Building a superpotential for a sum of two powers, one function at a time

In the continuum in three dimensions, H = −∇² + V(r) (ħ = 1, mass ½), with V(r) = r + 15√r. Bound the lowest level E with ℓ = 0 and with ℓ = 1 by factorizing H. Errors are relative to the kinetic energy.

Bounds are rounded outwards (lower ones down, upper ones up). Errors come from the printed numbers, unless stated otherwise.

For ℓ = 0 and any φ(r), let A = d/dr − 1/r + φ. On reduced radial functions H = A†A + L, where L = V + φ′ + 2φ/r − φ², so E ≥ inf L (Barta), as A†A ≥ 0. If the solution of Au = 0 has a finite norm and energy, it gives the upper bound ⟨L⟩. Maximizing inf L is a convex problem. Of 33 candidate terms, each step adds the one that does best and can be rounded and proved in interval arithmetic, with near ties going to the shorter formula. A few of the others, picked by rank, are compared with it, using unrounded and uncertified optima. The tables give each step's bounds, L at a few radii, and the time to round and prove the lower bound. Errors are measured from the middle of the node count's interval.

1. Alone, r e^(−r) leaves an error of 27%. Using r^(1/4) instead would make it 1.1 times as large, and using r/√(0.25 + r²) instead would make it 1.2 times as large. With φ = 5.3r e^(−r), L = 15√r + r + 15.9e^(−r) − 5.3r e^(−r) − 28.09r²e^(−2r) ≥ 15.82, tightest at r ≈ 0 and 0.80.
2. Adding r e^(−r²) removes 63% of the error. That gain would be 58% as large with √r, 19% with a constant and 8.9% with r/√(0.04 + r²). With φ = 9.6r e^(−r) − 3.5r e^(−r²), L = 15√r + r + 28.8e^(−r) − 9.6r e^(−r) − 92.16r²e^(−2r) − 10.5e^(−r²) + 7r²e^(−r²) + 67.2r²e^(−r(1 + r)) − 12.25r²e^(−2r²) ≥ 16.41, tightest at r ≈ 0.57.
3. Adding r e^(−4r²) removes 55% of the error. That gain would be 93% as large with r/(0.25 + r²), under 1% with r^(1/4) and under 1% with a constant. With φ = 9r e^(−r) − 2.95r e^(−r²) − 0.51r e^(−4r²), L = 15√r + r + 27e^(−r) − 9r e^(−r) − 81r²e^(−2r) − 8.85e^(−r²) + 5.9r²e^(−r²) + 53.1r²e^(−r(1 + r)) − 8.7025r²e^(−2r²) − 1.53e^(−4r²) + 4.08r²e^(−4r²) + 9.18r²e^(−r(1 + 4r)) − 3.009r²e^(−5r²) − 0.2601r²e^(−8r²) ≥ 16.6, tightest at r ≈ 0.52 and 1.2.

A validated node count gives 16.753 < E < 16.754, with a kinetic energy near 3.50.
step | lower | error | upper | error | L(0.1) | L(0.39) | L(0.69) | L(1.1) | L(2) | time
1 | 15.82 | 27% | u ∉ L² | – | 18.52 | 17.16 | 15.93 | 16.42 | 21.87 | 10 ms
2 | 16.41 | 9.8% | u ∉ L² | – | 19.44 | 16.76 | 16.50 | 16.70 | 18.73 | 30 ms
3 | 16.6 | 4.4% | u ∉ L² | – | 18.10 | 16.70 | 16.65 | 16.64 | 19.28 | 70 ms

Refitting without one term multiplies the final unrounded error by 15 (r e^(−r)), 6.7 (r e^(−r²)) and 2.4 (r e^(−4r²)). At step 2 the dual optimum (uncertified), the lowest-energy distribution that these terms can't rule out, puts probabilities 0.88 and 0.12 at r ≈ 0.596 and 1.37. Its ⟨r⟩ ≈ 0.689 and ⟨V⟩ ≈ 13.0 compare with the true 0.737 and 13.3.

For ℓ = 1, L = V + φ′ + 4φ/r − φ².

1. Alone, r^(1/4) leaves an error of 17%. Using r/√(0.25 + r²) instead would make it 1.2 times as large, and using √(5 + r) instead would make it 1.5 times as large. With φ = 2r^(1/4), L = 8.5/r^(3/4) + 11√r + r ≥ 20.49, tightest at r ≈ 0.98. Here u = r² exp(−1.6r^(5/4)).
2. Adding r/√(0.04 + r²) removes 96% of the error. That gain would be 99.9% as large with r e^(−0.2r). With φ = 5.34r^(1/4) − 3.425r/√(0.04 + r²), L = 22.695/r^(3/4) − 13.5156√r + r − 17.125/√(0.04 + r²) + 36.579r^(5/4)/√(0.04 + r²) − 11.730625r²/(0.04 + r²) + 3.425r²/(0.04 + r²)^(3/2) ≥ 21.198, tightest at r ≈ 0.66 and 1.5. Here u = r² exp(3.425√(0.04 + r²) − 4.272r^(5/4)).
3. Adding r e^(−2r) removes 13% of the error. That gain would be 111% as large with e^(−5r) (which couldn't be rounded and proved). With φ = 5.6r^(1/4) − 3.746r/√(0.04 + r²) + 0.39r e^(−2r), φ′ = 1.4/r^(3/4) − 18.73/(1 + 25r²)^(3/2) + 0.39(1 − 2r)e^(−2r) and L ≥ 21.202, tightest at r ≈ 0.63 and 1.2.

A validated node count gives 21.22960 < E < 21.22961, with a kinetic energy near 4.47.
step | lower | error | upper | error | L(0.3) | L(0.71) | L(1.1) | L(1.5) | L(2) | time
1 | 20.49 | 17% | 21.329 | 2.2% | 27.29 | 20.97 | 20.55 | 21.24 | 22.61 | 6 ms
2 | 21.198 | 0.71% | 21.2316 | 0.045% | 22.368 | 21.200 | 21.204 | 21.199 | 21.217 | 40 ms
3 | 21.202 | 0.62% | 21.2314 | 0.040% | 22.224 | 21.205 | 21.205 | 21.207 | 21.217 | 70 ms

At step 3 the dual optimum (uncertified), the lowest-energy distribution that these terms can't rule out, puts probabilities 0.3226, 0.6640 and 0.0134 at r ≈ 0.6211, 1.305 and 3.855. Its ⟨r⟩ ≈ 1.12 and ⟨V⟩ ≈ 16.7 compare with the true 1.12 and 16.8.